¹⁴¹Pr in the g7/2–d5/2–d3/2–h11/2–s1/2 shell model with pairing and quadrupole forces

¹⁴¹Pr is modelled as nine protons outside an inert ¹³²Sn core, in the finite basis of the orbits 0g7/2, 1d5/2, 1d3/2, 0h11/2 and 2s1/2 at ε = 0, 1, 2.4, 2.8 and 3 MeV. They interact only through pairing of time-reversed states, with G = 0.1 MeV (so that a J = 0 pair in one orbit gains (j + ½)G), and the force −0.015 MeV·(r₁r₂/b²)² P₂(cos θ₁₂) between distinct nucleons, for oscillator orbitals of length b. Bound the ground-state energy E, the lowest of 1,656,029 levels.

Bounds are rounded outwards (lower ones down, upper ones up). Gaps come from the printed numbers.

Some diagonal elements of the interaction V, in MeV:
g7/2–g7/2, J = 0, 2, 4, 6: −0.51, −0.05, 0.04, 0.04
g7/2–d5/2, J = 1…6: −0.09, −0.05, 0.02, 0.05, 0.05, −0.04
g7/2–d3/2, J = 2…5: −0.07, 0.03, 0.03, 0.04
d5/2–d5/2, J = 0, 2, 4: −0.40, −0.01, 0.05
d5/2–d3/2, J = 1…4: −0.06, −0.01, 0.07, −0.01
d3/2–d3/2, J = 0, 2: −0.29, 0.05
Between J = 0 pairs in g7/2, d5/2, d3/2, h11/2, s1/2, V ≈ [−0.51, −0.36, −0.38, −0.49, −0.20; −0.36, −0.40, −0.28, −0.42, −0.32; −0.38, −0.28, −0.29, −0.35, −0.26; −0.49, −0.42, −0.35, −0.76, −0.24; −0.20, −0.32, −0.26, −0.24, −0.10].

Average over all determinants of (g7/2)⁸ (d5/2)¹. Pair counts times means of the unrounded V are 28·0.0011 for g7/2–g7/2 and 8·0.0013 for g7/2–d5/2. With Σε = 1, this centroid gives E ≤ 1.05.

H is the sum over 36 pairs of V + (ε₁ + ε₂)/8, whose lowest eigenvalues are at least −1.439 (J = 0⁺), −0.069 (J = 2⁺), 0.005 (J = 4⁺) and 0.011 (J = 0⁺). So E ≥ 36·(−1.439) ≥ −51.81. By Sasaki's bound one pair state holds at most (9 − 1)/2 = 4 pairs, so filling the multiplets gives E ≥ 4·(−1.439) + 20·(−0.069) + 12·0.005 ≥ −7.08.

Minimizing ⟨H⟩ over two-body density matrices that obey necessary conditions gives a lower bound. Coupled to good angular momentum, the matrix has 160 entries. D, Q and G require ⟨O†O⟩ ≥ 0 for O = aa, a†a† and a†a, and T1 and T2 require ⟨O†O + OO†⟩ ≥ 0 for a†a†a† and a†a†a, in blocks labelled by the rank and parity of O. Where a row's optimum clearly violates a block not yet imposed, one is named.
conditions | blocks, largest size | E ≥ | gap | violated eigenvalue | time
D | 17, 9 | −51.81 | 2891% | G(1⁺): −3.0 | 60 ms
DQ | 34, 9 | −51.81 | 2891% | G(1⁺): −3.0 | 0.1 s
DG | 37, 14 | 0.18 | 35% | Q(0⁺): −0.28 | 0.2 s
DQG | 54, 14 | 0.29 | 29% | T2(3/2⁺): −0.017 | 0.3 s
+T1 | 81, 37 | 0.30 | 28% | T2(3/2⁺): −0.010 | 1 s
+T2 | 112, 118 | 0.36 | 25% | – | 18 s
From above, Hartree–Fock (0.5 s) gives 1.05 and diagonalization in the better parity sector (828,422 states, 110 s) gives 0.81. So 0.36 ≤ E ≤ 0.81 MeV, with the lower bound from the +T2 row, whose own certificate isn't printed. Gaps to that upper bound are shares of 1.82 MeV, the depth of V's lowest eigenvalue.

In the trial state, the DQG certificate's squares make up its gap of 0.52 MeV (G 90%, D 8%, Q 2%). Of its 20 G blocks, these matter most. Listed, from unrounded values, are the lowest eigenvalue at the DQ optimum, the MeV lost if the block is dropped, its squares' value in the trial state, and the main transitions in its leading square.
block | eigenvalue | loss | value | transitions
(3⁺) | −3.02 | 0.16 | 0.12 | 99% h11/2→h11/2
(1⁺) | −3.02 | 0.13 | 0.24 | 94% h11/2→h11/2, 4% g7/2→g7/2
(2⁺) | −2.60 | 0.081 | 0.04 | 80% d3/2→g7/2, 7% s1/2→d5/2
(4⁺) | −2.60 | 0.019 | 0.04 | 56% s1/2→g7/2, 29% d3/2→g7/2, 12% d5/2→g7/2
(5⁺) | −3.02 | 0.011 | 0.003 | 100% h11/2→h11/2

The orbits' occupations (uncertified), and the number of pairs in the fullest J = 0 state, with I the total spin:
optimum | g7/2 | d5/2 | d3/2 | h11/2 | s1/2 | pairs | ⟨I²⟩
DQ | 3.46 | 1.92 | 1.03 | 2.13 | 0.47 | 36.00 | −1059.9
DQG | 7.31 | 1.44 | 0.09 | 0.12 | 0.04 | 1.61 | 0.02
+T1 | 7.30 | 1.44 | 0.09 | 0.13 | 0.03 | 1.64 | 0.03
+T2 | 7.39 | 1.41 | 0.07 | 0.10 | 0.03 | 1.57 | 0.1
Hartree–Fock | 8.00 | 1.00 | <0.001 | 0 | <0.001 | 1.00 | 8.8
diagonalization | 7.72 | 1.18 | 0.04 | 0.05 | 0.01 | 1.16 | 8.8
The +T2 optimum is still no state, as an odd number of nucleons has ⟨I²⟩ ≥ 3/4.

With ⟨H⟩ ≤ 0.81 added, the last rung proves that the lowest state has, on average, 6.08 to 7.94 nucleons in g7/2, 0.70 to 2.61 in d5/2, 0.00 to 0.54 in d3/2, 0.00 to 0.63 in h11/2 and 0.00 to 0.34 in s1/2. So g7/2 holds at least 0.06 fewer than the 8 of simple filling.